What an optimal P, Q and G certificate looks like

Example 1: NiO(CH₃)⁻ (triplet), in 6-31G

NiO(CH₃)⁻, bent to 120°. Its nuclei are fixed at these points, in Å:
Ni 0 −0.331 −0.165
O 0 0.686 −1.426
C 0 0.375 1.663
H4 1.034 0.511 2.014
H5 −0.517 1.346 1.692
H6 −0.517 −0.324 2.337
We keep 24 electrons in 40 localized ROHF/6-31G orbitals of the triplet, and freeze 22 core electrons. Filled in Hartree–Fock: 1 = d(Ni), 2 = d′(Ni), 3 = d′′(Ni), 4 = σ(Ni–O), 5 = σ(Ni–C), 6 = sp(O), 7 = p(O), 8 = p′(O), 9 = σ(C–H4), 10 = σ(C–H5), 11 = σ(C–H6). Half filled: 12 = d′′′(Ni), 13 = d′′′′(Ni). Empty: 14 = σ*(O–Ni–C), 15 = σ*(C–H4), 16 = σ*(C–H5), 17 = σ*(C–H6). Outer (empty, and beyond the valence shells): 18–29 = s, px, py, pz, px′, py′, pz′, dxy, dyz, dz², dxz, dx²−y² on Ni; 30–33 = s, px, py, pz on O; 34–37 = s, px, py, pz on C; 38 = s on H4; 39 = s on H5; 40 = s on H6.

H is the Hamiltonian in these orbitals, defined by its integrals rounded to doubles, and E₀ is its lowest triplet energy, in this finite basis and not the continuum. Energies are in millihartree, measured from the Hartree–Fock energy, rounded to −1620.94993 hartree. Hartree–Fock means the solution that our iterations reach, which need not be the lowest. Bounds are proved, rounding errors included, and other numbers are only computed. The bounds are rounded outwards, and the windows between them come from the printed numbers. A solve can stop short of its optimum, usually by under 0.1 millihartree, so two solves of the same program can differ slightly.

A lower bound L comes from a semidefinite program that writes H − L as a sum of squares, plus terms that vanish at this electron number and spin. The P, Q and G conditions supply the squares O†O in which O is a sum of terms a_p a_q (P), of terms a†_p a†_q (Q), or of terms a†_p a_q and a constant (G). We take the state with S_z = S.

An upper bound comes from a trial state, for which we try two or more choices of orbitals and starting point, suggested by a rough solve of a larger program that also has squares of cubic operators, and keep the most promising. Apart from the bound, we compute the state's second-order perturbation correction, from a random sample of its terms if there are too many to sum.

A selected-CI trial state of about 1 million determinants in localized orbitals gives E₀ ≤ −426.3, and second-order perturbation theory would lower its energy by 30.0. P, Q and G give E₀ ≥ −642.2, so the window between the bounds is 215.9 wide.

Each condition splits into blocks by the spin of O. Orbitals are numbered as above, with their spins. Every term of G has its Hartree–Fock mean subtracted. A block's weight is the sum of its squared coefficients, its rank counts its orthogonal squares that weigh over 1 millihartree, and its slack is the mean of its squares in the trial state. The slacks add up to the window, apart from rounding.
block | rank | weight | slack
same-spin P | 569 | 34000 | 12.58
opposite-spin P | 678 | 38000 | 25.76
same-spin Q | 33 | 670 | 3.64
opposite-spin Q | 65 | 3400 | 13.92
spin-conserving G | 546 | 53000 | 141.65
spin-flip G | 400 | 13000 | 18.24

Let Z be a block's Gram matrix, so that its squares sum to Σ Z_AB A†B over its terms A and B. A term's weight is Z_AA. Completing the square on A splits off Z_AA O†O, with O = Σ_B (Z_AB/Z_AA) B. The bound is tight only if O nearly annihilates the ground state. If Hartree–Fock dominates that state, O is built mostly of terms that annihilate Hartree–Fock, and uses the other terms X to cancel what correlation leaves. If X is nearly orthogonal to the rest of those, its best coefficient is about −Σ_B c_B ⟨X†B⟩/⟨X†X⟩, where the c_B are the coefficients of the terms that annihilate Hartree–Fock. Below, means are in the trial state, in thousandths.

Same-spin P. Here are some of its heaviest terms.
term | orbitals | weight
a25↑ a1↑ | outer dxy(Ni) and d(Ni) | 490
a26↑ a13↑ | outer dyz(Ni) and d′′′′(Ni) | 430
a27↓ a3↓ | outer dz²(Ni) and d′′(Ni) | 410
a28↑ a12↑ | outer dxz(Ni) and d′′′(Ni) | 410
a27↑ a3↑ | outer dz²(Ni) and d′′(Ni) | 400
a25↓ a1↓ | outer dxy(Ni) and d(Ni) | 370
a29↑ a2↑ | outer dx²−y²(Ni) and d′(Ni) | 360
a38↑ a9↑ | outer s(H4) and σ(C–H4) | 350

Complete the square on a25↑ a1↑. Its largest terms are these.
term B | orbitals | coefficient | ⟨B†B⟩
a25↑ a1↑ | outer dxy(Ni) and d(Ni) | 1.00 | 0.94
a27↑ a3↑ | outer dz²(Ni) and d′′(Ni) | 0.23 | 0.89
a29↑ a1↑ | outer dx²−y²(Ni) and d(Ni) | 0.20 | 3.6
a25↑ a13↑ | outer dxy(Ni) and d′′′′(Ni) | −0.19 | 3.9
a28↑ a12↑ | outer dxz(Ni) and d′′′(Ni) | 0.18 | 1.9
a26↑ a13↑ | outer dyz(Ni) and d′′′′(Ni) | 0.17 | 1.5
a28↑ a2↑ | outer dxz(Ni) and d′(Ni) | −0.16 | 2.5
a25↑ a2↑ | outer dxy(Ni) and d′(Ni) | −0.12 | 4.0
With only the terms that annihilate Hartree–Fock, ⟨O†O⟩ would be 0.32. With all its terms it is 0.32.

Complete the square on a29↑ a2↑. Its largest terms are these.
term B | orbitals | coefficient | ⟨B†B⟩
a29↑ a2↑ | outer dx²−y²(Ni) and d′(Ni) | 1.00 | 2.4
a28↑ a2↑ | outer dxz(Ni) and d′(Ni) | −0.38 | 2.5
a29↑ a12↑ | outer dx²−y²(Ni) and d′′′(Ni) | 0.34 | 3.1
a27↑ a3↑ | outer dz²(Ni) and d′′(Ni) | 0.24 | 0.89
a29↑ a13↑ | outer dx²−y²(Ni) and d′′′′(Ni) | 0.20 | 3.8
a29↑ a1↑ | outer dx²−y²(Ni) and d(Ni) | 0.20 | 3.6
a26↑ a2↑ | outer dyz(Ni) and d′(Ni) | −0.19 | 4.2
a28↑ a1↑ | outer dxz(Ni) and d(Ni) | −0.17 | 4.1
With only the terms that annihilate Hartree–Fock, ⟨O†O⟩ would be 0.43. With all its terms it is 0.43.

Opposite-spin P. Here are some of its heaviest terms.
term | orbitals | weight
a39↑ a39↓ | outer s(H5) | 280
a40↑ a40↓ | outer s(H6) | 280
a1↑ a25↓ | d(Ni) and outer dxy(Ni) | 270
a11↑ a40↓ | σ(C–H6) and outer s(H6) | 260
a9↑ a38↓ | σ(C–H4) and outer s(H4) | 260
a10↑ a39↓ | σ(C–H5) and outer s(H5) | 250
a40↑ a11↓ | outer s(H6) and σ(C–H6) | 250
a39↑ a10↓ | outer s(H5) and σ(C–H5) | 250

Complete the square on a39↑ a39↓. The largest term of O that doesn't annihilate Hartree–Fock is X = a10↑ a10↓, for σ(C–H5), with ⟨X†X⟩ = 984. The largest that do are these.
term B | orbitals | coefficient | ⟨B†B⟩ | ⟨X†B⟩
a39↑ a39↓ | outer s(H5) | 1.00 | 0.77 | −26
a16↑ a16↓ | σ*(C–H5) | 0.39 | 7.2 | −81
a10↑ a39↓ | σ(C–H5) and outer s(H5) | −0.27 | 0.41 | 1
a16↑ a39↓ | σ*(C–H5) and outer s(H5) | 0.26 | 0.023 | −3
a39↑ a16↓ | outer s(H5) and σ*(C–H5) | 0.25 | 0.023 | −3
a39↑ a10↓ | outer s(H5) and σ(C–H5) | −0.24 | 0.40 | 1
a10↑ a16↓ | σ(C–H5) and σ*(C–H5) | −0.22 | 2.7 | −2
These suggest −(−1.00·26 − 0.39·81 − 0.27·1 − 0.26·3 − 0.25·3 − 0.24·1 + 0.22·2)/984 = 0.060 for the coefficient of X, and the certificate has 0.084.
With only the terms that annihilate Hartree–Fock, ⟨O†O⟩ would be 4.1. With all its terms it is 0.75.

Complete the square on a9↑ a38↓. The largest term of O that doesn't annihilate Hartree–Fock is X = a9↑ a9↓, for σ(C–H4), with ⟨X†X⟩ = 983. The largest that do are these.
term B | orbitals | coefficient | ⟨B†B⟩ | ⟨X†B⟩
a9↑ a38↓ | σ(C–H4) and outer s(H4) | 1.00 | 0.38 | 0
a9↑ a15↓ | σ(C–H4) and σ*(C–H4) | 0.53 | 3.0 | 1
a38↑ a9↓ | outer s(H4) and σ(C–H4) | −0.35 | 0.38 | 0
a38↑ a38↓ | outer s(H4) | −0.28 | 0.84 | −28
a15↑ a38↓ | σ*(C–H4) and outer s(H4) | −0.21 | 0.021 | −2
These suggest −(0.53·1 + 0.28·28 + 0.21·2)/983 = −0.009 for the coefficient of X, and the certificate has −0.031.
With only the terms that annihilate Hartree–Fock, ⟨O†O⟩ would be 0.93. With all its terms it is 0.38.

Same-spin Q. Here are some of its heaviest terms.
term | orbitals | weight
a†2↓ a†1↓ | d′(Ni) and d(Ni) | 33
a†12↓ a†1↓ | d′′′(Ni) and d(Ni) | 27
a†12↓ a†2↓ | d′′′(Ni) and d′(Ni) | 27
a†2↑ a†1↑ | d′(Ni) and d(Ni) | 26
a†12↑ a†1↑ | d′′′(Ni) and d(Ni) | 25
a†13↓ a†7↓ | d′′′′(Ni) and p(O) | 24
a†12↑ a†2↑ | d′′′(Ni) and d′(Ni) | 21
a†13↓ a†4↓ | d′′′′(Ni) and σ(Ni–O) | 17

Complete the square on a†2↓ a†1↓. The largest term of O that doesn't annihilate Hartree–Fock is X = a†13↓ a†12↓, for d′′′′(Ni) and d′′′(Ni), with ⟨X†X⟩ = 902. The largest that do are these.
term B | orbitals | coefficient | ⟨B†B⟩ | ⟨X†B⟩
a†2↓ a†1↓ | d′(Ni) and d(Ni) | 1.00 | 3.0 | 46
a†12↓ a†1↓ | d′′′(Ni) and d(Ni) | 0.55 | 7.0 | −24
a†13↓ a†2↓ | d′′′′(Ni) and d′(Ni) | 0.54 | 6.0 | −9
a†12↓ a†2↓ | d′′′(Ni) and d′(Ni) | −0.49 | 6.3 | 3
a†13↓ a†1↓ | d′′′′(Ni) and d(Ni) | 0.28 | 6.4 | −21
a†3↓ a†1↓ | d′′(Ni) and d(Ni) | 0.19 | 0.68 | 6
These suggest −(1.00·46 − 0.55·24 − 0.54·9 − 0.49·3 − 0.28·21 + 0.19·6)/902 = −0.024 for the coefficient of X, and the certificate has −0.077.
With only the terms that annihilate Hartree–Fock, ⟨O†O⟩ would be 6.5. With all its terms it is 9.3.

Opposite-spin Q. Here are some of its heaviest terms.
term | orbitals | weight
a†6↑ a†6↓ | sp(O) | 290
a†10↑ a†10↓ | σ(C–H5) | 190
a†9↑ a†9↓ | σ(C–H4) | 190
a†11↑ a†11↓ | σ(C–H6) | 180
a†4↑ a†4↓ | σ(Ni–O) | 110
a†2↑ a†2↓ | d′(Ni) | 110
a†1↑ a†1↓ | d(Ni) | 100
a†7↑ a†7↓ | p(O) | 95

Complete the square on a†6↑ a†6↓. The largest term of O that doesn't annihilate Hartree–Fock is X = a†31↑ a†31↓, for outer px(O), with ⟨X†X⟩ = 986. The largest that do are these.
term B | orbitals | coefficient | ⟨B†B⟩ | ⟨X†B⟩
a†6↑ a†6↓ | sp(O) | 1.00 | 3.2 | −10
a†8↑ a†8↓ | p′(O) | 0.31 | 7.8 | −40
a†7↑ a†7↓ | p(O) | 0.30 | 7.6 | −7
a†4↑ a†4↓ | σ(Ni–O) | 0.27 | 8.2 | −5
a†6↑ a†4↓ | sp(O) and σ(Ni–O) | 0.12 | 1.9 | −2
a†4↑ a†6↓ | σ(Ni–O) and sp(O) | 0.12 | 1.9 | −2
These suggest −(−1.00·10 − 0.31·40 − 0.30·7 − 0.27·5 − 0.12·2 − 0.12·2)/986 = 0.027 for the coefficient of X, and the certificate has 0.049.
With only the terms that annihilate Hartree–Fock, ⟨O†O⟩ would be 9.1. With all its terms it is 6.7.

Spin-conserving G. Here are some of its heaviest terms.
term | orbitals | weight
a†1↑ a25↑ | outer dxy(Ni) → d(Ni) | 530
a†13↑ a26↑ | outer dyz(Ni) → d′′′′(Ni) | 480
a†3↑ a27↑ | outer dz²(Ni) → d′′(Ni) | 460
a†3↓ a27↓ | outer dz²(Ni) → d′′(Ni) | 450
a†12↑ a28↑ | outer dxz(Ni) → d′′′(Ni) | 430
a†11↓ a40↓ | outer s(H6) → σ(C–H6) | 410
a†10↓ a39↓ | outer s(H5) → σ(C–H5) | 410
a†11↑ a40↑ | outer s(H6) → σ(C–H6) | 410

Complete the square on a†1↑ a25↑. The largest term of O that doesn't annihilate Hartree–Fock is X = a†25↓ a1↓, for d(Ni) → outer dxy(Ni), with ⟨X†X⟩ = 989. The largest that do are these.
term B | orbitals | coefficient | ⟨B†B⟩ | ⟨X†B⟩
a†1↑ a25↑ | outer dxy(Ni) → d(Ni) | 1.00 | 3.8 | −26
a†1↓ a25↓ | outer dxy(Ni) → d(Ni) | 0.67 | 4.1 | 0
a†13↑ a26↑ | outer dyz(Ni) → d′′′′(Ni) | 0.44 | 3.4 | −17
a†2↑ a29↑ | outer dx²−y²(Ni) → d′(Ni) | 0.43 | 2.3 | −15
a†3↑ a27↑ | outer dz²(Ni) → d′′(Ni) | 0.43 | 3.3 | −16
a†12↑ a28↑ | outer dxz(Ni) → d′′′(Ni) | 0.42 | 2.6 | −15
a†12↑ a29↑ | outer dx²−y²(Ni) → d′′′(Ni) | 0.36 | 1.5 | −12
a†3↓ a27↓ | outer dz²(Ni) → d′′(Ni) | 0.34 | 3.3 | −12
These suggest −(−1.00·26 − 0.44·17 − 0.43·15 − 0.43·16 − 0.42·15 − 0.36·12 − 0.34·12)/989 = 0.062 for the coefficient of X, and the certificate has 0.127.
With only the terms that annihilate Hartree–Fock, ⟨O†O⟩ would be 86.8. With all its terms it is 13.7.

Complete the square on a†10↓ a39↓. The largest term of O that doesn't annihilate Hartree–Fock is X = a†39↑ a10↑, for σ(C–H5) → outer s(H5), with ⟨X†X⟩ = 988. The largest that do are these.
term B | orbitals | coefficient | ⟨B†B⟩ | ⟨X†B⟩
a†10↓ a39↓ | outer s(H5) → σ(C–H5) | 1.00 | 1.2 | −26
a†10↑ a39↑ | outer s(H5) → σ(C–H5) | 0.51 | 1.2 | 0
a†10↓ a16↓ | σ*(C–H5) → σ(C–H5) | 0.34 | 8.8 | −3
a†10↑ a10↑ | σ(C–H5) | −0.19 | 12.3 | −1
a†16↑ a16↑ | σ*(C–H5) | −0.17 | 10.2 | 0
These suggest −(−1.00·26 − 0.34·3 + 0.19·1)/988 = 0.027 for the coefficient of X, and the certificate has 0.041.
With only the terms that annihilate Hartree–Fock, ⟨O†O⟩ would be 3.3. With all its terms it is 1.3.

Spin-flip G. Here are some of its heaviest terms.
term | orbitals | weight
a†9↑ a38↓ | outer s(H4) → σ(C–H4) | 200
a†11↑ a40↓ | outer s(H6) → σ(C–H6) | 200
a†10↑ a39↓ | outer s(H5) → σ(C–H5) | 190
a†10↓ a39↑ | outer s(H5) → σ(C–H5) | 190
a†11↓ a40↑ | outer s(H6) → σ(C–H6) | 180
a†9↓ a38↑ | outer s(H4) → σ(C–H4) | 180
a†1↑ a25↓ | outer dxy(Ni) → d(Ni) | 170
a†12↑ a28↓ | outer dxz(Ni) → d′′′(Ni) | 140

Complete the square on a†9↑ a38↓. The largest term of O that doesn't annihilate Hartree–Fock is X = a†15↑ a9↓, for σ(C–H4) → σ*(C–H4), with ⟨X†X⟩ = 984. The largest that do are these.
term B | orbitals | coefficient | ⟨B†B⟩ | ⟨X†B⟩
a†9↑ a38↓ | outer s(H4) → σ(C–H4) | 1.00 | 0.98 | 2
a†9↑ a15↓ | σ*(C–H4) → σ(C–H4) | 0.41 | 7.3 | 80
a†9↑ a34↓ | outer s(C) → σ(C–H4) | 0.13 | 0.14 | −1
a†38↑ a38↓ | outer s(H4) | −0.13 | 0.53 | 0
a†15↑ a38↓ | outer s(H4) → σ*(C–H4) | 0.12 | 1.3 | 0
a†9↑ a19↓ | outer px(Ni) → σ(C–H4) | −0.10 | 0.12 | 0
a†9↑ a21↓ | outer pz(Ni) → σ(C–H4) | −0.08 | 0.11 | 0
These suggest −(1.00·2 + 0.41·80 − 0.13·1)/984 = −0.035 for the coefficient of X, and the certificate has −0.044.
With only the terms that annihilate Hartree–Fock, ⟨O†O⟩ would be 2.4. With all its terms it is 0.36.

Complete the square on a†1↑ a25↓. The largest term of O that doesn't annihilate Hartree–Fock is X = a†25↑ a1↓, for d(Ni) → outer dxy(Ni), with ⟨X†X⟩ = 986. The largest that do are these.
term B | orbitals | coefficient | ⟨B†B⟩ | ⟨X†B⟩
a†1↑ a25↓ | outer dxy(Ni) → d(Ni) | 1.00 | 0.97 | 26
a†2↑ a29↓ | outer dx²−y²(Ni) → d′(Ni) | 0.45 | 0.61 | 0
a†12↑ a29↓ | outer dx²−y²(Ni) → d′′′(Ni) | 0.39 | 0.39 | 0
a†12↑ a28↓ | outer dxz(Ni) → d′′′(Ni) | 0.33 | 0.30 | 3
a†3↑ a27↓ | outer dz²(Ni) → d′′(Ni) | 0.31 | 0.97 | 4
These suggest −(1.00·26 + 0.33·3 + 0.31·4)/986 = −0.029 for the coefficient of X, and the certificate has −0.059.
With only the terms that annihilate Hartree–Fock, ⟨O†O⟩ would be 2.9. With all its terms it is 1.8.

Example 2: CoF⁺ (quartet), in 6-31G

The definitions and methods carry over from above, with every symbol now referring to this example.

CoF⁺. Its nuclei are fixed at these points, in Å:
Co 0 0 −0.422
F 0 0 1.268
We keep 15 electrons in 26 localized ROHF/6-31G orbitals of the quartet, and freeze 20 core electrons. Filled in Hartree–Fock: 1 = d(Co), 2 = d′(Co), 3 = σ(Co–F), 4 = s(F), 5 = px(F), 6 = py(F). Half filled: 7 = d′′(Co), 8 = d′′′(Co), 9 = dz²(Co). Empty: 10 = s(Co). Outer (empty, and beyond the valence shells): 11–22 = s, px, py, pz, px′, py′, pz′, dxy, dyz, dz², dxz, dx²−y² on Co; 23–26 = s, px, py, pz on F.

H is the Hamiltonian in these orbitals, defined by its integrals rounded to doubles, and E₀ is its lowest quartet energy, in this finite basis and not the continuum. Energies are in millihartree, measured from the Hartree–Fock energy, rounded to −1480.35801 hartree.

A selected-CI trial state of about 500,000 determinants in localized orbitals gives E₀ ≤ −234.3, and second-order perturbation theory would lower its energy by 2.7. P, Q and G give E₀ ≥ −297.4, so the window between the bounds is 63.1 wide.

block | rank | weight | slack
same-spin P | 285 | 35000 | 6.93
opposite-spin P | 321 | 40000 | 9.48
same-spin Q | 21 | 560 | 1.71
opposite-spin Q | 35 | 2500 | 4.20
spin-conserving G | 227 | 37000 | 35.24
spin-flip G | 195 | 10000 | 5.45

Same-spin P. Here are some of its heaviest terms.
term | orbitals | weight
a20↑ a9↑ | outer dz²(Co) and dz²(Co) | 510
a25↓ a6↓ | outer py(F) and py(F) | 410
a18↑ a7↑ | outer dxy(Co) and d′′(Co) | 400
a21↑ a1↑ | outer dxz(Co) and d(Co) | 400
a24↑ a5↑ | outer px(F) and px(F) | 380
a18↑ a1↑ | outer dxy(Co) and d(Co) | 360
a19↑ a8↑ | outer dyz(Co) and d′′′(Co) | 360
a23↓ a4↓ | outer s(F) and s(F) | 350

Complete the square on a20↑ a9↑. The largest term of O that doesn't annihilate Hartree–Fock is X = a9↑ a3↑, for dz²(Co) and σ(Co–F), with ⟨X†X⟩ = 974. The largest that do are these.
term B | orbitals | coefficient | ⟨B†B⟩ | ⟨X†B⟩
a20↑ a9↑ | outer dz²(Co) and dz²(Co) | 1.00 | 0.48 | 12
a22↑ a8↑ | outer dx²−y²(Co) and d′′′(Co) | 0.19 | 1.8 | 0
a18↑ a7↑ | outer dxy(Co) and d′′(Co) | 0.19 | 1.8 | 0
a20↑ a3↑ | outer dz²(Co) and σ(Co–F) | 0.18 | 3.9 | 8
a22↑ a2↑ | outer dx²−y²(Co) and d′(Co) | 0.17 | 2.3 | 0
a18↑ a1↑ | outer dxy(Co) and d(Co) | 0.17 | 2.3 | 0
a20↑ a10↑ | outer dz²(Co) and s(Co) | −0.09 | 0.043 | 1
These suggest −(1.00·12 + 0.18·8 − 0.09·1)/974 = −0.014 for the coefficient of X, and the certificate has −0.012.
With only the terms that annihilate Hartree–Fock, ⟨O†O⟩ would be 0.31. With all its terms it is 0.17.

Complete the square on a24↑ a5↑. Its largest terms are these.
term B | orbitals | coefficient | ⟨B†B⟩
a24↑ a5↑ | outer px(F) and px(F) | 1.00 | 0.67
a23↑ a4↑ | outer s(F) and s(F) | 0.66 | 1.3
a25↑ a6↑ | outer py(F) and py(F) | 0.38 | 0.67
a23↑ a3↑ | outer s(F) and σ(Co–F) | 0.30 | 3.1
a26↑ a3↑ | outer pz(F) and σ(Co–F) | −0.26 | 2.2
a26↑ a4↑ | outer pz(F) and s(F) | 0.19 | 4.3
With only the terms that annihilate Hartree–Fock, ⟨O†O⟩ would be 0.29. With all its terms it is 0.30.

Opposite-spin P. Here are some of its heaviest terms.
term | orbitals | weight
a20↑ a20↓ | outer dz²(Co) | 390
a21↑ a21↓ | outer dxz(Co) | 300
a23↑ a23↓ | outer s(F) | 290
a18↑ a18↓ | outer dxy(Co) | 290
a16↑ a16↓ | outer py′(Co) | 280
a8↑ a22↓ | d′′′(Co) and outer dx²−y²(Co) | 260
a2↑ a19↓ | d′(Co) and outer dyz(Co) | 250
a2↑ a22↓ | d′(Co) and outer dx²−y²(Co) | 240

Complete the square on a20↑ a20↓. The largest term of O that doesn't annihilate Hartree–Fock is X = a2↑ a2↓, for d′(Co), with ⟨X†X⟩ = 513. The largest that do are these.
term B | orbitals | coefficient | ⟨B†B⟩ | ⟨X†B⟩
a20↑ a20↓ | outer dz²(Co) | 1.00 | 0.082 | −2
a18↑ a18↓ | outer dxy(Co) | 0.09 | 0.63 | −2
a22↑ a22↓ | outer dx²−y²(Co) | 0.09 | 0.63 | −9
a20↑ a23↓ | outer dz²(Co) and outer s(F) | −0.08 | 0.018 | 0
a14↑ a9↓ | outer pz(Co) and dz²(Co) | 0.08 | 0.29 | −1
a19↑ a19↓ | outer dyz(Co) | 0.08 | 0.63 | −11
a21↑ a21↓ | outer dxz(Co) | 0.08 | 0.63 | −2
These suggest −(−1.00·2 − 0.09·2 − 0.09·9 − 0.08·1 − 0.08·11 − 0.08·2)/513 = 0.008 for the coefficient of X, and the certificate has 0.024.
With only the terms that annihilate Hartree–Fock, ⟨O†O⟩ would be 0.42. With all its terms it is 0.65.

Complete the square on a2↑ a22↓. The largest term of O that doesn't annihilate Hartree–Fock is X = a1↑ a1↓, for d(Co), with ⟨X†X⟩ = 512. The largest that do are these.
term B | orbitals | coefficient | ⟨B†B⟩ | ⟨X†B⟩
a2↑ a22↓ | d′(Co) and outer dx²−y²(Co) | 1.00 | 2.3 | 0
a22↑ a2↓ | outer dx²−y²(Co) and d′(Co) | −0.59 | 2.0 | 1
a8↑ a22↓ | d′′′(Co) and outer dx²−y²(Co) | 0.41 | 2.2 | 0
a2↑ a19↓ | d′(Co) and outer dyz(Co) | 0.37 | 2.6 | 0
a22↑ a8↓ | outer dx²−y²(Co) and d′′′(Co) | −0.34 | 1.9 | 1
a19↑ a2↓ | outer dyz(Co) and d′(Co) | −0.31 | 2.0 | 2
These suggest −(−0.59·1 − 0.34·1 − 0.31·2)/512 = 0.003 for the coefficient of X, and the certificate has 0.008.
With only the terms that annihilate Hartree–Fock, ⟨O†O⟩ would be 0.64. With all its terms it is 0.65.

Same-spin Q. Here are some of its heaviest terms.
term | orbitals | weight
a†6↓ a†5↓ | py(F) and px(F) | 64
a†6↓ a†3↓ | py(F) and σ(Co–F) | 41
a†9↓ a†3↓ | dz²(Co) and σ(Co–F) | 30
a†6↓ a†4↓ | py(F) and s(F) | 26
a†10↑ a†3↑ | s(Co) and σ(Co–F) | 18
a†9↓ a†6↓ | dz²(Co) and py(F) | 12
a†6↓ a†2↓ | py(F) and d′(Co) | 10

Complete the square on a†6↓ a†5↓. The largest term of O that doesn't annihilate Hartree–Fock is X = a†8↓ a†7↓, for d′′′(Co) and d′′(Co), with ⟨X†X⟩ = 7. The largest that do are these.
term B | orbitals | coefficient | ⟨B†B⟩ | ⟨X†B⟩
a†6↓ a†5↓ | py(F) and px(F) | 1.00 | 1.5 | 0
a†2↓ a†1↓ | d′(Co) and d(Co) | 0.06 | 5.7 | 0
a†6↓ a†1↓ | py(F) and d(Co) | 0.06 | 5.5 | 0
a†5↓ a†2↓ | px(F) and d′(Co) | −0.06 | 5.5 | 0
a†8↓ a†5↓ | d′′′(Co) and px(F) | 0.05 | 5.7 | 1
These suggest −(0.05·1)/7 = −0.007 for the coefficient of X, and the certificate has 0.046.
With only the terms that annihilate Hartree–Fock, ⟨O†O⟩ would be 1.4. With all its terms it is 0.57.

Opposite-spin Q. Here are some of its heaviest terms.
term | orbitals | weight
a†4↑ a†4↓ | s(F) | 320
a†6↑ a†6↓ | py(F) | 190
a†3↑ a†3↓ | σ(Co–F) | 140
a†4↑ a†6↓ | s(F) and py(F) | 99
a†5↑ a†6↓ | px(F) and py(F) | 86
a†6↑ a†4↓ | py(F) and s(F) | 78
a†6↑ a†3↓ | py(F) and σ(Co–F) | 58
a†4↑ a†3↓ | s(F) and σ(Co–F) | 52

Complete the square on a†4↑ a†4↓. The largest term of O that doesn't annihilate Hartree–Fock is X = a†26↑ a†26↓, for outer pz(F), with ⟨X†X⟩ = 989. The largest that do are these.
term B | orbitals | coefficient | ⟨B†B⟩ | ⟨X†B⟩
a†4↑ a†4↓ | s(F) | 1.00 | 1.8 | −17
a†5↑ a†5↓ | px(F) | 0.41 | 3.7 | −4
a†6↑ a†6↓ | py(F) | 0.41 | 3.7 | −4
a†3↑ a†3↓ | σ(Co–F) | 0.34 | 5.7 | −24
a†10↑ a†3↓ | s(Co) and σ(Co–F) | −0.09 | 19.1 | −2
a†4↑ a†23↓ | s(F) and outer s(F) | −0.09 | 6.4 | 0
a†4↑ a†3↓ | s(F) and σ(Co–F) | −0.07 | 1.1 | 12
These suggest −(−1.00·17 − 0.41·4 − 0.41·4 − 0.34·24 + 0.09·2 − 0.07·12)/989 = 0.029 for the coefficient of X, and the certificate has 0.051.
With only the terms that annihilate Hartree–Fock, ⟨O†O⟩ would be 7.0. With all its terms it is 2.6.

Spin-conserving G. Here are some of its heaviest terms.
term | orbitals | weight
a†9↑ a20↑ | outer dz²(Co) → dz²(Co) | 580
a†4↓ a23↓ | outer s(F) → s(F) | 530
a†4↑ a23↑ | outer s(F) → s(F) | 500
a†5↓ a24↓ | outer px(F) → px(F) | 460
a†4↓ a4↓ | s(F) | 440
a†1↑ a21↑ | outer dxz(Co) → d(Co) | 430
a†3↓ a26↓ | outer pz(F) → σ(Co–F) | 420
a†7↑ a18↑ | outer dxy(Co) → d′′(Co) | 420

Complete the square on a†9↑ a20↑. The largest term of O that doesn't annihilate Hartree–Fock is X = a†21↓ a1↓, for d(Co) → outer dxz(Co), with ⟨X†X⟩ = 513. The largest that do are these.
term B | orbitals | coefficient | ⟨B†B⟩ | ⟨X†B⟩
a†9↑ a20↑ | outer dz²(Co) → dz²(Co) | 1.00 | 3.7 | −10
a†9↓ a20↓ | outer dz²(Co) → dz²(Co) | 0.59 | 0.53 | 0
a†1↑ a21↑ | outer dxz(Co) → d(Co) | 0.47 | 2.6 | −11
a†2↑ a19↑ | outer dyz(Co) → d′(Co) | 0.47 | 2.6 | −7
a†8↑ a19↑ | outer dyz(Co) → d′′′(Co) | −0.42 | 2.2 | 7
a†7↑ a21↑ | outer dxz(Co) → d′′(Co) | −0.42 | 2.2 | 8
a†8↑ a22↑ | outer dx²−y²(Co) → d′′′(Co) | 0.37 | 2.7 | −8
These suggest −(−1.00·10 − 0.47·11 − 0.47·7 − 0.42·7 − 0.42·8 − 0.37·8)/513 = 0.054 for the coefficient of X, and the certificate has 0.100.
With only the terms that annihilate Hartree–Fock, ⟨O†O⟩ would be 53.0. With all its terms it is 3.8.

Complete the square on a†7↑ a18↑. The largest term of O that doesn't annihilate Hartree–Fock is X = a†19↓ a2↓, for d′(Co) → outer dyz(Co), with ⟨X†X⟩ = 513. The largest that do are these.
term B | orbitals | coefficient | ⟨B†B⟩ | ⟨X†B⟩
a†7↑ a18↑ | outer dxy(Co) → d′′(Co) | 1.00 | 2.7 | −8
a†7↓ a18↓ | outer dxy(Co) → d′′(Co) | 0.59 | 1.7 | 0
a†7↑ a21↑ | outer dxz(Co) → d′′(Co) | −0.54 | 2.2 | 7
a†1↑ a18↑ | outer dxy(Co) → d(Co) | 0.53 | 2.2 | −6
a†9↑ a20↑ | outer dz²(Co) → dz²(Co) | 0.51 | 3.7 | −10
a†2↑ a22↑ | outer dx²−y²(Co) → d′(Co) | 0.50 | 2.2 | −8
a†8↑ a22↑ | outer dx²−y²(Co) → d′′′(Co) | 0.45 | 2.7 | −6
These suggest −(−1.00·8 − 0.54·7 − 0.53·6 − 0.51·10 − 0.50·8 − 0.45·6)/513 = 0.052 for the coefficient of X, and the certificate has 0.105.
With only the terms that annihilate Hartree–Fock, ⟨O†O⟩ would be 62.2. With all its terms it is 4.6.

Spin-flip G. Here are some of its heaviest terms.
term | orbitals | weight
a†8↑ a22↓ | outer dx²−y²(Co) → d′′′(Co) | 150
a†9↑ a20↓ | outer dz²(Co) → dz²(Co) | 150
a†2↑ a22↓ | outer dx²−y²(Co) → d′(Co) | 130
a†2↑ a19↓ | outer dyz(Co) → d′(Co) | 130
a†8↑ a19↓ | outer dyz(Co) → d′′′(Co) | 120
a†5↑ a24↓ | outer px(F) → px(F) | 110
a†3↑ a26↓ | outer pz(F) → σ(Co–F) | 110
a†4↑ a23↓ | outer s(F) → s(F) | 110

Complete the square on a†8↑ a22↓. The largest term of O that doesn't annihilate Hartree–Fock is X = a†22↑ a2↓, for d′(Co) → outer dx²−y²(Co), with ⟨X†X⟩ = 513. The largest that do are these.
term B | orbitals | coefficient | ⟨B†B⟩ | ⟨X†B⟩
a†8↑ a22↓ | outer dx²−y²(Co) → d′′′(Co) | 1.00 | 0.51 | 7
a†2↑ a22↓ | outer dx²−y²(Co) → d′(Co) | 0.49 | 0.49 | 9
a†1↑ a18↓ | outer dxy(Co) → d(Co) | 0.48 | 0.49 | 1
a†8↑ a19↓ | outer dyz(Co) → d′′′(Co) | −0.43 | 0.49 | 6
a†9↑ a20↓ | outer dz²(Co) → dz²(Co) | 0.36 | 0.093 | 2
a†7↑ a18↓ | outer dxy(Co) → d′′(Co) | 0.36 | 0.51 | 0
a†1↑ a21↓ | outer dxz(Co) → d(Co) | 0.32 | 0.54 | 1
a†7↑ a21↓ | outer dxz(Co) → d′′(Co) | −0.23 | 0.49 | −1
These suggest −(1.00·7 + 0.49·9 + 0.48·1 − 0.43·6 + 0.36·2 + 0.32·1 + 0.23·1)/513 = −0.021 for the coefficient of X, and the certificate has −0.039.
With only the terms that annihilate Hartree–Fock, ⟨O†O⟩ would be 1.3. With all its terms it is 0.76.

Complete the square on a†3↑ a26↓. The largest term of O that doesn't annihilate Hartree–Fock is X = a†25↑ a6↓, for py(F) → outer py(F), with ⟨X†X⟩ = 964. The largest that do are these.
term B | orbitals | coefficient | ⟨B†B⟩ | ⟨X†B⟩
a†3↑ a26↓ | outer pz(F) → σ(Co–F) | 1.00 | 1.7 | −6
a†3↑ a23↓ | outer s(F) → σ(Co–F) | −0.66 | 0.75 | 5
a†6↑ a25↓ | outer py(F) → py(F) | −0.51 | 2.7 | 44
a†5↑ a24↓ | outer px(F) → px(F) | −0.51 | 2.7 | 8
a†4↑ a23↓ | outer s(F) → s(F) | −0.49 | 0.91 | 10
a†9↑ a26↓ | outer pz(F) → dz²(Co) | −0.20 | 0.13 | 2
a†3↑ a10↓ | s(Co) → σ(Co–F) | −0.12 | 1.8 | 5
These suggest −(−1.00·6 − 0.66·5 − 0.51·44 − 0.51·8 − 0.49·10 − 0.20·2 − 0.12·5)/964 = 0.043 for the coefficient of X, and the certificate has 0.061.
With only the terms that annihilate Hartree–Fock, ⟨O†O⟩ would be 9.2. With all its terms it is 1.5.